A lower bound worked in full for H₂SiN, (3e, 3o)

The model geometry is planar C2v, with these bond lengths in Å: Si–N 1.65; each Si–H 1.49. Angle: H1–Si–H2 115°. H is the Coulomb Hamiltonian of 3 electrons in the 3 natural orbitals of a ²B₂ CASSCF/def2-SVP solution, with 10 inner orbitals (7 a₁, 1 b₁, 2 b₂) kept full.

Orbitals (C2v labels; main atomic weights):
1 (b₁): π(Si–N); N 2p 59%, Si 3p 40%
2 (b₂): N 2p
3 (b₁): π*(Si–N); Si 3p 59%, N 2p 40%

With E_pq = Σ_σ a†_pσ a_qσ, and leaving out the constant energy of the nuclei and inner orbitals, H = Σ h_pq E_pq + ½ Σ (pq|rs)(E_pq E_rs − δ_qr E_ps). The integrals below, rounded to whole millihartrees (mEh), define this finite model, whose lower bounds say nothing about the continuum. Those not related to them by permutation symmetry are zero.
h₁₁ = −1271, h₂₂ = −1399, h₃₃ = −969, h₁₃ = 279
(11|11) = 442, (22|22) = 635, (33|33) = 407, (11|22) = 465, (11|33) = 411, (22|33) = 426
(12|12) = 21, (13|13) = 137, (23|23) = 15
(11|13) = −107, (12|23) = −16, (13|22) = −170, (13|33) = −81

Enclose its lowest doublet energy E by a trial state and a certificate short enough to check.

Energy bounds are rounded outwards (lower ones down, upper ones up), and floors on eigenvalues and the certificate's constant are rounded down. Gaps come from the printed energies.

The determinant Φ with occupations |210⟩ has E₀ = 2h₁₁ + h₂₂ + (11|11) + 2(11|22) − (12|12) = −2590. These orthogonal functions have its spin:
E₃₁²Φ/2, with coupling to Φ (13|13) = 137, lies −2h₁₁ + 2h₃₃ − (11|11) + (33|33) − 2(11|22) + 2(22|33) + (12|12) − (23|23) = 497 above it
E₂₁E₃₂Φ, with squared norm 2 and coupling to Φ −h₁₃ − (11|13) + 2(12|23) − (13|22) = −34
On Φ and these, H − E₀ has the lower triangle [0; 137, 497; −34, −12, 396]. The coefficients 1, −0.25, 0.07 give E ≤ −2590 − 39.8371/1.0723 ≤ −2627.15. Full CI, which is numerically exact, gives E ≤ −2628.568, so the correlation energy E₀ − E is 38.568 mEh.

On 3 electrons, H is a sum over pairs of K = (h + h′)/2 + v, where h and h′ act on the pair's two electrons and v is their repulsion. A doublet has on average 1.5 singlet and 1.5 triplet pairs. Each costs at least K's lowest eigenvalue for its spin (the D condition). The normalized pair 11 has 2×(−1271)/2 + 442 = −829.0, and 12 has (−1271 − 1399)/2 + 465 ± 21. Here are K's blocks, as rounded lower triangles, each with a floor on its eigenvalues that was proved by exact elimination.
Singlet 11, 13, 22, 33: [−829.0; 46.0, −572.0; 21.0, −22.6, −764.0; 137.0, 82.7, 15.0, −562.0] ≥ −888.9
Singlet 12, 23: [−849.0; −46.5, −743.0] ≥ −866.6
Triplet 12, 23: [−891.0; 14.5, −773.0] ≥ −892.8
Triplet 13: −846.0
So E ≥ −1.5×888.9 − 1.5×892.8 ≥ −2672.6, a gap of 114% of the correlation energy.

Holes give the Q condition. The full shell has the Fock elements F₁₁ = −1271 + 442 + 2×465 − 21 + 2×411 − 137 = 765, F₂₂ = −1399 + 635 + 2×465 − 21 + 2×426 − 15 = 982, F₃₃ = −969 + 407 + 2×411 − 137 + 2×426 − 15 = 960 and F₁₃ = −233, and the energy tr(h + F) = −932. Its 3 holes have −F for h and the same repulsion, and form 1.5 singlet and 1.5 triplet pairs.
Singlet 11, 13, 22, 33: [−323.0; 13.4, −314.5; 21.0, −22.6, −347.0; 137.0, 50.2, 15.0, −553.0] ≥ −622.4
Singlet 12, 23: [−387.5; −69.5, −530.0] ≥ −558.3
Triplet 12, 23: [−429.5; 37.5, −560.0] ≥ −570.1
Triplet 13: −588.5
So E ≥ −932 − 1.5×622.4 − 1.5×588.5 ≥ −2748.4, a gap of 311%.

Subtracting squares first does better. Let γ_pq = ⟨E_pq⟩ and Γ_pq,rs = Σ_στ ⟨a†_pσ a†_qτ a_sτ a_rσ⟩ = Γ_qp,sr = Γ_rs,pq in a real state, so that ⟨H⟩ = Σ h_pq γ_pq + ½ Σ (pr|qs) Γ_pq,rs. ‖B‖² is ⟨B†B⟩ summed over any spin components, P†_pq = a†_p↑a†_q↓ + a†_q↑a†_p↓ (one term if p = q), and σ_pq = a†_p σ a_q with Pauli's matrices.
s₁ = ‖σ₁₃ − 0.25σ₃₁ − 0.21σ₁₁ + 0.15σ₂₂‖² = 0.3198γ₁₁ + 0.0675γ₂₂ + 3γ₃₃ − 1.26γ₁₃ − 0.1323Γ₁₁,₁₁ + 0.063Γ₁₂,₁₂ + 0.126Γ₁₂,₂₁ − 2.125Γ₁₃,₁₃ − 1.0625Γ₁₃,₃₁ − 0.0675Γ₂₂,₂₂ + 0.945Γ₁₁,₁₃ + 1.5Γ₁₁,₃₃ − 0.45Γ₁₂,₂₃ − 0.225Γ₁₂,₃₂
s₂ = ‖P†₁₁ + 0.61P†₂₂ + 0.27P†₃₃‖² = 1.445 − γ₁₁ − 0.3721γ₂₂ − 0.0729γ₃₃ + 0.5Γ₁₁,₁₁ + 0.18605Γ₂₂,₂₂ + 0.03645Γ₃₃,₃₃ + 0.61Γ₁₁,₂₂ + 0.27Γ₁₁,₃₃ + 0.1647Γ₂₂,₃₃
s₃ = ‖P†₂₂ − 0.57P†₁₁ − 0.16P†₃₃‖² = 1.3505 − 0.3249γ₁₁ − γ₂₂ − 0.0256γ₃₃ + 0.16245Γ₁₁,₁₁ + 0.5Γ₂₂,₂₂ + 0.0128Γ₃₃,₃₃ − 0.57Γ₁₁,₂₂ + 0.0912Γ₁₁,₃₃ − 0.16Γ₂₂,₃₃

In ⟨H⟩ − 69.2s₁ − 38.8s₂ − 14.6s₃, these coefficients change:
constant: −1.445×38.8 − 1.3505×14.6 ≥ −75.79
γ₁₁: −1271 − 0.3198×69.2 + 38.8 + 0.3249×14.6 ≈ −1249.59
γ₂₂: −1399 − 0.0675×69.2 + 0.3721×38.8 + 14.6 ≈ −1374.63
γ₃₃: −969 − 3×69.2 + 0.0729×38.8 + 0.0256×14.6 ≈ −1173.4
γ₁₃: 558 + 1.26×69.2 ≈ 645.19
Γ₁₁,₁₁: 221 + 0.1323×69.2 − 0.5×38.8 − 0.16245×14.6 ≈ 208.38
Γ₁₂,₁₂: 465 − 0.063×69.2 ≈ 460.64
Γ₁₂,₂₁: 21 − 0.126×69.2 ≈ 12.28
Γ₁₃,₁₃: 411 + 2.125×69.2 = 558.05
Γ₁₃,₃₁: 137 + 1.0625×69.2 ≈ 210.53
Γ₂₂,₂₂: 317.5 + 0.0675×69.2 − 0.18605×38.8 − 0.5×14.6 ≈ 307.65
Γ₃₃,₃₃: 203.5 − 0.03645×38.8 − 0.0128×14.6 ≈ 201.9
Γ₁₁,₁₃: −214 − 0.945×69.2 ≈ −279.39
Γ₁₁,₂₂: 21 − 0.61×38.8 + 0.57×14.6 ≈ 5.65
Γ₁₁,₃₃: 137 − 1.5×69.2 − 0.27×38.8 − 0.0912×14.6 ≈ 21.39
Γ₁₂,₂₃: −32 + 0.45×69.2 = −0.86
Γ₁₂,₃₂: −340 + 0.225×69.2 = −324.43
Γ₂₂,₃₃: 15 − 0.1647×38.8 + 0.16×14.6 ≈ 10.95
Sharing each, unrounded, among its equal moments gives new integrals, and a new K.
Singlet 11, 13, 22, 33: [−832.82; 30.55, −442.92; 5.65, −22.63, −759.33; 21.39, 113.56, 10.95, −769.60] ≥ −839.49
Singlet 12, 23: [−839.19; −1.35, −833.02] ≥ −839.48
Triplet 12, 23: [−863.75; 0.49, −863.02] ≥ −864.00
Triplet 13: at least −863.97
So E ≥ −75.79 − 1.5×839.49 − 1.5×864.00 ≥ −2631.03, a gap of 6.4%, and with the short trial state −2631.03 ≤ E ≤ −2627.15.

What each square buys, with the weights optimized afresh each time:
square | E ≥ with those up to it | E ≥ with all but it
s₁ | −2648.9 | −2672.4
s₂ | −2633.4 | −2643.3
s₃ | −2631.0 | −2633.4

A semidefinite program over all squares of aa, a†a† and a†a (DQG) certifies −2629.711 (a gap of 3.0%, in 0.01 s). Adding T1 and T2′, the sums of two squares of cubic operators whose three-electron terms cancel, gives −2628.569 (exact but for rounding).